Bottom of the lowest band, from local energies, in a hexagonal lattice with space group P6₃mc

A particle in the infinite continuum has H = −∇² + V, where

V = 0.6 C₁ − 0.6 C₂
C₁ = [sin x − sin y − sin(x − y)] cos z
C₂ = [cos x + cos y + cos(x − y)] sin 2z

The coordinates are the phases bᵢ·r of the cell's reciprocal basis, so ∇² = ∂x² + ∂x∂y + ∂y² + 0.25∂z², with energies in units of ħ²b₁²/2m. Reciprocal vectors G = (h, j, l) have integer entries, and |G|² = h² + hj + j² + 0.25l². Bound the least energy E₀, which is measured from V's mean.

Bounds are rounded outwards (lower ones down, upper ones up). Percentages come from the printed numbers.

Term by term V ≥ −(0.6×3 + 0.6×3) = −3.6, and subdividing the cell proves V ≥ v = −2.14. To improve on E₀ ≥ −2.14, write H = (∇ + ∇S)†·(∇ + ∇S) + ε, with S real and periodic. Here ε = V + ∇²S − |∇S|² is the local energy of exp(−S). The first term is nonnegative and annihilates exp(−S), so min ε ≤ E₀ ≤ max ε (Barta).

Build S from C₁ and C₂. Each symmetrized wave C below has −∇²C = tC, so its coefficient in ∇Cᵢ·∇Cⱼ is that in CᵢCⱼ times (tᵢ + tⱼ − t)/2.

wave | t | size at most
C₁ | 1.25 | 3
C₂ | 2 | 3
C₃ = cos x + cos y + cos(x − y) | 1 | 3
C₄ = cos 2z | 1 | 1
C₅ = [sin x − sin y − sin(x − y)] sin z | 1.25 | 3
C₆ = [cos x + cos y + cos(x − y)] cos 2z | 2 | 3
C₇ = cos(2x − y) + cos(x − 2y) + cos(x + y) | 3 | 3
C₈ = [sin x − sin y − sin(x − y)] sin 3z | 3.25 | 3
C₉ = cos 2x + cos 2y + cos(2x − 2y) | 4 | 3
C₁₀ = [cos(2x − y) + cos(x − 2y) + cos(x + y)] cos 2z | 4 | 3
C₁₁ = cos 4z | 4 | 1
C₁₂ = [sin 2x − sin 2y − sin(2x − 2y)] sin z | 4.25 | 3
C₁₃ = [cos 2x + cos 2y + cos(2x − 2y)] cos 2z | 5 | 3
C₁₄ = [cos x + cos y + cos(x − y)] cos 4z | 5 | 3
C₁₅ = [sin 2x − sin 2y − sin(2x − 2y)] sin 3z | 6.25 | 3
C₁₆ = [cos(2x − y) + cos(x − 2y) + cos(x + y)] cos 4z | 7 | 3
C₁₇ = [cos 2x + cos 2y + cos(2x − 2y)] cos 4z | 8 | 3

C₁² = 3/4 − (1/2) C₃ + (3/4) C₄ − (1/2) C₆ + (1/2) C₇ − (1/4) C₉ + (1/2) C₁₀ − (1/4) C₁₃, so |∇C₁|² = 15/16 − (3/8) C₃ + (9/16) C₄ − (1/8) C₆ − (1/8) C₇ + (3/16) C₉ − (3/8) C₁₀ + (5/16) C₁₃
C₁C₂ = −(1/2) C₅ − (1/2) C₈ + (1/4) C₁₂ + (1/4) C₁₅, so ∇C₁·∇C₂ = −(1/2) C₅ − (1/8) C₁₂ − (3/8) C₁₅
C₂² = 3/4 + (1/2) C₃ + (1/2) C₇ + (1/4) C₉ − (3/4) C₁₁ − (1/2) C₁₄ − (1/2) C₁₆ − (1/4) C₁₇, so |∇C₂|² = 3/2 + (3/4) C₃ + (1/4) C₇ + (1/4) C₁₄ + (3/4) C₁₆ + (1/2) C₁₇

For S = s₁C₁ + s₂C₂, ε has mean −0.9375 s₁² − 1.5 s₂², and its terms include C₁ times 0.6 − 1.25 s₁ and C₂ times −0.6 − 2 s₂.

The coefficients 0.48 and −0.3 would make ∇²S cancel V. Tuned for a term-by-term estimate, S = 0.34 C₁ − 0.24 C₂ gives
ε = −0.194775 + 0.175 C₁ − 0.12 C₂ + 0.00015 C₃ − 0.065025 C₄ − 0.0816 C₅ + 0.01445 C₆ + 0.00005 C₇ − 0.021675 C₉ + 0.04335 C₁₀ − 0.0204 C₁₂ − 0.036125 C₁₃ − 0.0144 C₁₄ − 0.0612 C₁₅ − 0.0432 C₁₆ − 0.0288 C₁₇.
The waves add up to at most 2.0463 in size, so E₀ ≥ −2.242, which is no better than v.

Tuned for the true minimum, S = 0.3 C₁ − 0.25 C₂ gives
ε = −0.178125 + 0.225 C₁ − 0.1 C₂ − 0.013125 C₃ − 0.050625 C₄ − 0.075 C₅ + 0.01125 C₆ − 0.004375 C₇ − 0.016875 C₉ + 0.03375 C₁₀ − 0.01875 C₁₂ − 0.028125 C₁₃ − 0.015625 C₁₄ − 0.05625 C₁₅ − 0.046875 C₁₆ − 0.03125 C₁₇.
Subdivision proves −0.726 ≤ ε ≤ 0.65 everywhere.

Since min ε is concave in S, it can be maximized numerically, and then proved by subdivision. The listed waves join S in order of their terms' sizes in the last ε above. The shortfall is measured from the upper end of −0.3792 ≤ E₀ ≤ −0.3791, which Ritz's method and a Schur complement give in 716 fully symmetric functions (the ground state is positive, so it has that symmetry).

waves in S | rounded coefficients of C₁, C₂ | E₀ ≥ | relative shortfall | time
C₁ and C₂ | 0.30, −0.25 | −0.725 | 91% | 82 ms
+ C₅, C₁₅ | 0.34, −0.27 | −0.668 | 76% | 0.2 s
+ C₁₀, C₁₆, C₁₇ | 0.37, −0.29 | −0.587 | 55% | 0.6 s
+ C₄, C₉, C₁₂, C₁₃, C₁₄ | 0.41, −0.28 | −0.495 | 31% | 0.95 s
+ C₃, C₆, C₇, C₈, C₁₁ | 0.40, −0.27 | −0.480 | 27% | 0.8 s
+ 17 more from the previous row's ε | 0.43, −0.28 | −0.446 | 18% | 1.5 s

The dual of the first row minimizes the energy over densities subject only to the uncertainty relation ⟨−∇²⟩ ≥ (25/64) ⟨C₁⟩²/⟨15/16 − (3/8) C₃ + (9/16) C₄ − (1/8) C₆ − (1/8) C₇ + (3/16) C₉ − (3/8) C₁₀ + (5/16) C₁₃⟩ and those for other mixtures of C₁ and C₂. These means are uncertified:

mean of | relaxed density | ground state
C₁ | −1.1 | −0.9
C₂ | 0.77 | 0.43
−∇² | 0.40 | 0.41

Second-order perturbation theory gives −0.6²×(3/4)/1.25 − 0.6²×(3/4)/2 ≈ −0.3510, which is provably too high, by about 7.4% of |E₀|.